A sum of squares for ten Majorana fermions with six couplings

The γᵢ are Hermitian, with γᵢγⱼ + γⱼγᵢ = 2δᵢⱼ, and act on 32 states, of both fermion parities. A string is a Hermitian product such as iγ₁γ₂, and squares to 1. Enclose the lowest eigenvalue E₀ of
  (a) H = −γ₁γ₃γ₅γ₁₀ + 3γ₁γ₄γ₅γ₈ + 2γ₂γ₄γ₇γ₉ + 3γ₄γ₅γ₆γ₈ − 3γ₄γ₅γ₆γ₉ − γ₄γ₇γ₈γ₁₀
  (b) H = −γ₁γ₃γ₅γ₁₀ + γ₁γ₄γ₅γ₈ + γ₂γ₄γ₇γ₉ − γ₄γ₅γ₆γ₈ + γ₄γ₅γ₆γ₉ − γ₄γ₇γ₈γ₁₀
  (c) H = −3γ₁γ₃γ₅γ₁₀ + γ₁γ₄γ₅γ₈ + 2γ₂γ₄γ₇γ₉ − 3γ₄γ₅γ₆γ₈ − 2γ₄γ₅γ₆γ₉ + γ₄γ₇γ₈γ₁₀

Bounds are rounded outwards (lower ones down, upper ones up). Unless stated otherwise, percentages come from the rounded numbers as printed.

(a) Giving each term its own lowest eigenvalue, E₀ ≥ −13. The aim is to write the energy as a constant plus squares A†A, whose means cannot be negative. Take
  A₁ = 3 + 9γ₄γ₅γ₆γ₈ − 6γ₈γ₉ − 2γ₅γ₆γ₇γ₁₀ − 2γ₁γ₃γ₄γ₆γ₈γ₁₀ − γ₅γ₆γ₇γ₈γ₉γ₁₀
    A₁†A₁ = 135 + 54γ₄γ₅γ₆γ₈ − 108γ₄γ₅γ₆γ₉ − 36γ₄γ₇γ₈γ₁₀ − 36γ₁γ₃γ₅γ₁₀ − 18γ₄γ₇γ₉γ₁₀
  A₂ = 9γ₄γ₇γ₈γ₁₀ + γ₈γ₉ − 6γ₁γ₅γ₇γ₁₀ + 3γ₅γ₆γ₇γ₁₀ + 4γ₂γ₈γ₉γ₁₀
    A₂†A₂ = 143 + 18γ₄γ₇γ₉γ₁₀ + 108γ₁γ₄γ₅γ₈ + 54γ₄γ₅γ₆γ₈ + 72γ₂γ₄γ₇γ₉
Let W = A₁†A₁ + A₂†A₂, and compare it with the energy term by term:
operator | coefficient in W | in 36H
γ₁γ₃γ₅γ₁₀ | −36 | −36
γ₁γ₄γ₅γ₈ | 108 | 108
γ₂γ₄γ₇γ₉ | 72 | 72
γ₄γ₅γ₆γ₈ | 54 + 54 = 108 | 108
γ₄γ₅γ₆γ₉ | −108 | −108
γ₄γ₇γ₈γ₁₀ | −36 | −36
γ₄γ₇γ₉γ₁₀ | −18 + 18 = 0 | 0
1 | 135 + 143 = 278 | 0
So 36H = W − 278. As ⟨W⟩ ≥ 0, E₀ ≥ −139/18 ≥ −7.7223.

For an upper bound, start from the uniform mixture with γ₁γ₄γ₅γ₈ = −1, γ₄γ₅γ₆γ₉ = 1. With c = cos θ and s = sin θ, U = exp(iθG/2) has U†PU = cP + i·sPG if P anticommutes with G. Apply U in turn for
  G = iγ₁γ₆, c₁ = 15/17, s₁ = 8/17
  G = iγ₁γ₂γ₅γ₇γ₈γ₉, c₂ = 4/5, s₂ = 3/5
  G = iγ₁γ₃γ₄γ₆γ₉γ₁₀, c₃ = 24/25, s₃ = 7/25
  G = iγ₅γ₆γ₇γ₈γ₉γ₁₀, c₄ = 40/41, s₄ = −9/41
Only products of the fixed strings have nonzero means in the starting state, so ⟨γ₁γ₃γ₅γ₁₀⟩ = c₁s₃ = 21/85, ⟨γ₁γ₄γ₅γ₈⟩ = −c₁c₂ = −12/17, ⟨γ₂γ₄γ₇γ₉⟩ = −c₁s₂ = −9/17, ⟨γ₄γ₅γ₆γ₈⟩ = −s₁c₄ = −320/697, ⟨γ₄γ₅γ₆γ₉⟩ = c₁c₃c₄ = 576/697, ⟨γ₄γ₇γ₈γ₁₀⟩ = −c₁c₃s₄ = 648/3485. This gives ⟨H⟩ = −21/85 + 3·(−12/17) + 2·(−9/17) + 3·(−320/697) − 3·(576/697) − 648/3485 ≤ −7.4659.

Hence −7.7223 ≤ E₀ ≤ −7.4659, a gap of 3.4% of the trial energy's depth below the spectrum's mean (at 0). Numerically (uncertified) E₀ ≈ −7.5933, so the lower bound has 50% of the slack. Of the unrounded lower bound's slack in the ground state, in shares rounded to add up, the squares in turn hold 66%, 34%.

(b) Term by term, E₀ ≥ −6. Take
  A₁ = 8γ₄γ₇γ₈γ₁₀ + γ₈γ₉ − 5γ₁γ₅γ₇γ₁₀ − 3γ₅γ₆γ₇γ₁₀ + 5γ₂γ₈γ₉γ₁₀ − γ₁γ₃γ₄γ₆γ₈γ₁₀
    A₁†A₁ = 125 + 16γ₄γ₇γ₉γ₁₀ + 80γ₁γ₄γ₅γ₈ − 48γ₄γ₅γ₆γ₈ + 80γ₂γ₄γ₇γ₉ + 16γ₁γ₃γ₆γ₇
  A₂ = γ₁γ₃γ₅γ₁₀ − 5γ₄γ₅γ₆γ₈ − γ₄γ₅γ₆γ₉ − 3γ₈γ₉ + 3γ₅γ₆γ₇γ₁₀ + 3γ₁γ₃γ₄γ₆γ₈γ₁₀
    A₂†A₂ = 54 − 6γ₁γ₃γ₆γ₇ − 12γ₄γ₅γ₆γ₈ + 30γ₄γ₅γ₆γ₉ − 30γ₄γ₇γ₈γ₁₀ − 30γ₁γ₃γ₅γ₁₀ − 6γ₄γ₇γ₉γ₁₀
Let W = 3A₁†A₁ + 8A₂†A₂:
operator | in W | in 240H
γ₁γ₃γ₅γ₁₀ | 8·(−30) = −240 | −240
γ₁γ₄γ₅γ₈ | 3·80 = 240 | 240
γ₂γ₄γ₇γ₉ | 3·80 = 240 | 240
γ₄γ₅γ₆γ₈ | 3·(−48) + 8·(−12) = −240 | −240
γ₄γ₅γ₆γ₉ | 8·30 = 240 | 240
γ₄γ₇γ₈γ₁₀ | 8·(−30) = −240 | −240
γ₄γ₇γ₉γ₁₀ | 3·16 + 8·(−6) = 0 | 0
γ₁γ₃γ₆γ₇ | 3·16 + 8·(−6) = 0 | 0
1 | 3·125 + 8·54 = 807 | 0
So 240H = W − 807. Thus E₀ ≥ −3.3625.

For an upper bound, start from the uniform mixture with γ₁γ₄γ₅γ₈ = −1, γ₁γ₃γ₅γ₁₀ = 1. Apply U in turn for
  G = iγ₁γ₃γ₄γ₅γ₇γ₈, c₁ = 21/29, s₁ = 20/29
  G = iγ₁γ₂γ₅γ₇γ₈γ₉, c₂ = 21/29, s₂ = 20/29
  G = iγ₁γ₃γ₄γ₆γ₉γ₁₀, c₃ = 21/29, s₃ = 20/29
  G = iγ₁γ₆, c₄ = 12/13, s₄ = −5/13
Then ⟨γ₁γ₃γ₅γ₁₀⟩ = c₁c₃c₄ = 5292/10933, ⟨γ₁γ₄γ₅γ₈⟩ = −c₂c₄ = −252/377, ⟨γ₂γ₄γ₇γ₉⟩ = −s₂ = −20/29, ⟨γ₄γ₅γ₆γ₈⟩ = −c₂s₄ = 105/377, ⟨γ₄γ₅γ₆γ₉⟩ = −c₁s₃c₄ = −5040/10933, ⟨γ₄γ₇γ₈γ₁₀⟩ = s₁ = 20/29. This gives ⟨H⟩ = −5292/10933 − 252/377 − 20/29 − 105/377 − 5040/10933 − 20/29 ≤ −3.2712.

Hence −3.3625 ≤ E₀ ≤ −3.2712, a gap of 2.8% of the trial energy's depth below the spectrum's mean (at 0). Numerically E₀ ≈ −3.3603, so the upper bound has 98% of the slack. The squares hold 63%, 37%.

(c) Term by term, E₀ ≥ −12. Take
  A₁ = 8γ₄γ₇γ₈γ₁₀ + γ₈γ₉ − 3γ₁γ₅γ₇γ₁₀ − 4γ₅γ₆γ₇γ₁₀ + 6γ₂γ₈γ₉γ₁₀ + γ₁γ₃γ₄γ₆γ₈γ₁₀
    A₁†A₁ = 127 + 16γ₄γ₇γ₉γ₁₀ + 48γ₁γ₄γ₅γ₈ − 64γ₄γ₅γ₆γ₈ + 96γ₂γ₄γ₇γ₉ − 16γ₁γ₃γ₆γ₇
  A₂ = 10 − 9γ₁γ₃γ₅γ₁₀ − 5γ₄γ₅γ₆γ₈ − 6γ₄γ₅γ₆γ₉ − 2γ₁γ₃γ₄γ₅γ₇γ₈ + 2γ₅γ₆γ₇γ₈γ₉γ₁₀
    A₂†A₂ = 250 − 180γ₁γ₃γ₅γ₁₀ − 100γ₄γ₅γ₆γ₈ − 120γ₄γ₅γ₆γ₉ + 60γ₄γ₇γ₈γ₁₀ + 20γ₁γ₃γ₆γ₇ − 20γ₄γ₇γ₉γ₁₀
Let W = 5A₁†A₁ + 4A₂†A₂:
operator | in W | in 240H
γ₁γ₃γ₅γ₁₀ | 4·(−180) = −720 | −720
γ₁γ₄γ₅γ₈ | 5·48 = 240 | 240
γ₂γ₄γ₇γ₉ | 5·96 = 480 | 480
γ₄γ₅γ₆γ₈ | 5·(−64) + 4·(−100) = −720 | −720
γ₄γ₅γ₆γ₉ | 4·(−120) = −480 | −480
γ₄γ₇γ₈γ₁₀ | 4·60 = 240 | 240
γ₄γ₇γ₉γ₁₀ | 5·16 + 4·(−20) = 0 | 0
γ₁γ₃γ₆γ₇ | 5·(−16) + 4·20 = 0 | 0
1 | 5·127 + 4·250 = 1635 | 0
So 240H = W − 1635. Thus E₀ ≥ −109/16 = −6.8125.

For an upper bound, start from the uniform mixture with γ₂γ₄γ₇γ₉ = −1, γ₁γ₃γ₅γ₁₀ = 1. Apply U in turn for
  G = iγ₂γ₅γ₆γ₇γ₈γ₉, c₁ = 15/17, s₁ = 8/17
  G = iγ₁γ₃γ₄γ₆γ₉γ₁₀, c₂ = 4/5, s₂ = −3/5
  G = iγ₁γ₂γ₅γ₇γ₈γ₉, c₃ = 15/17, s₃ = −8/17
Then ⟨γ₁γ₃γ₅γ₁₀⟩ = c₁c₂ = 12/17, ⟨γ₁γ₄γ₅γ₈⟩ = c₁s₃ = −120/289, ⟨γ₂γ₄γ₇γ₉⟩ = −c₁c₃ = −225/289, ⟨γ₄γ₅γ₆γ₈⟩ = s₁ = 8/17, ⟨γ₄γ₅γ₆γ₉⟩ = −c₁s₂ = 9/17, ⟨γ₄γ₇γ₈γ₁₀⟩ = 0. This gives ⟨H⟩ = −3·(12/17) − 120/289 + 2·(−225/289) − 3·(8/17) − 2·(9/17) = −1896/289 ≤ −6.5605.

Hence −6.8125 ≤ E₀ ≤ −6.5605, a gap of 3.8% of the trial energy's depth below the spectrum's mean (at 0). Numerically E₀ ≈ −6.7658, so the upper bound has 81% of the slack. The squares hold 4%, 96%.